Frustrating spins 1 on a 7-site fragment of the triangular lattice

All 7 sites have spin s = 1. H = Σ J Sᵢ·Sⱼ over 9 bonds:
J = 3 on 1–2, 3–4, 3–5
J = 1 on 2–3, 5–6, 5–7
J = x on 2–4, 4–5, 6–7
As x rises from 0, bound the first point x* at which the ground state's total spin changes.

Bounds are rounded outwards (lower ones down, upper ones up), and the intercepts and slopes of the states' lines are rounded up. Percentages come from the printed bounds.

Write H = A + xB. For x ≤ 0, Lieb–Mattis applies to the sublattices {1,3,6,7} and {2,4,5}, of spins 4×1 = 4 and 3×1 = 3, so S = 1. Let E be the lowest energy with S = 1, and F that of the other 7 sectors. Certified diagonalization (<0.1 s) gives, at x = 0:
S | multiplets | energy ≥ | slope ⟨B⟩ ≤
0 | 36 | −16.781 | 0.392
1 | 91 | −17.642 | 2.383
2 | 105 | −16.542 | 2.242
3 | 84 | −14.260 | 2.463
4 | 49 | −11.247 | 2.592
The 3 sectors left out have energy ≥ −5.612.

Split B into solvable pieces, with S(…) summing spins:
  S₄·S(2,5) ≥ −1×(2 + 1) = −3
  S₆·S₇ ≥ −1×(1 + 1) = −2
So B ≥ −3 − 2 = −5. By Weyl, F ≥ −16.781 − 5x while E's state at x = 0 gives E ≤ −17.641 + 2.383x, so x* ≥ 0.86/7.383 ≥ 0.116.

E and F are concave, so they lie above their chords and below their states' lines ⟨A⟩ + x⟨B⟩. The spin holds while one of E's lines is under F's chords, and has changed once one of F's lines is under E's chords. A coarse scan first finds the spin changed at x = 0.5, so start there.
x = 0.5: E ≥ −16.51 with line −17.573 + 2.129x, and F ≥ −16.645 (S = 0) with line −16.711 + 0.134x.
  −17.573 + 2.129x minus F's chord is −0.792 at 0 and 0.1365 at 0.5, so x* ≥ 0.5×0.792/0.9285 ≥ 0.426.
  −16.711 + 0.134x minus E's chord is 0.931 at 0 and −0.134 at 0.5, so x* ≤ 0.5×0.931/1.065 ≤ 0.438.
x = 0.43: E ≥ −16.6597 with line −17.5932 + 2.1713x, and F ≥ −16.6556 (S = 0) with line −16.7316 + 0.1769x.
  [0, 0.43] is safe: at worst, at 0.43, −16.659 < −16.656.
  −17.5932 + 2.1713x minus F's chord is −0.003941 at 0.43 and 0.13745 at 0.5, so x* ≥ 0.43 + 0.07×0.003941/0.141391 ≥ 0.4319.
  −16.7316 + 0.1769x minus E's chord is 0.004167 at 0.43 and −0.13315 at 0.5, so x* ≤ 0.43 + 0.07×0.004167/0.137317 ≤ 0.4322.

So 0.4319 ≤ x* ≤ 0.4322. The width is 0.069% of the lower end, and Weyl's bound reached 27% of that end. To first order in x, S = 0 would cross at (−16.781 + 17.642)/(2.383 − 0.392) ≈ 0.432. Classical spins start to cant near 0.500. Further diagonalization finds a ground state with S = 0 at x = 0.433, 0.5, 1, 1.5, 2 and 3; S = 1 at x = 5 and 10.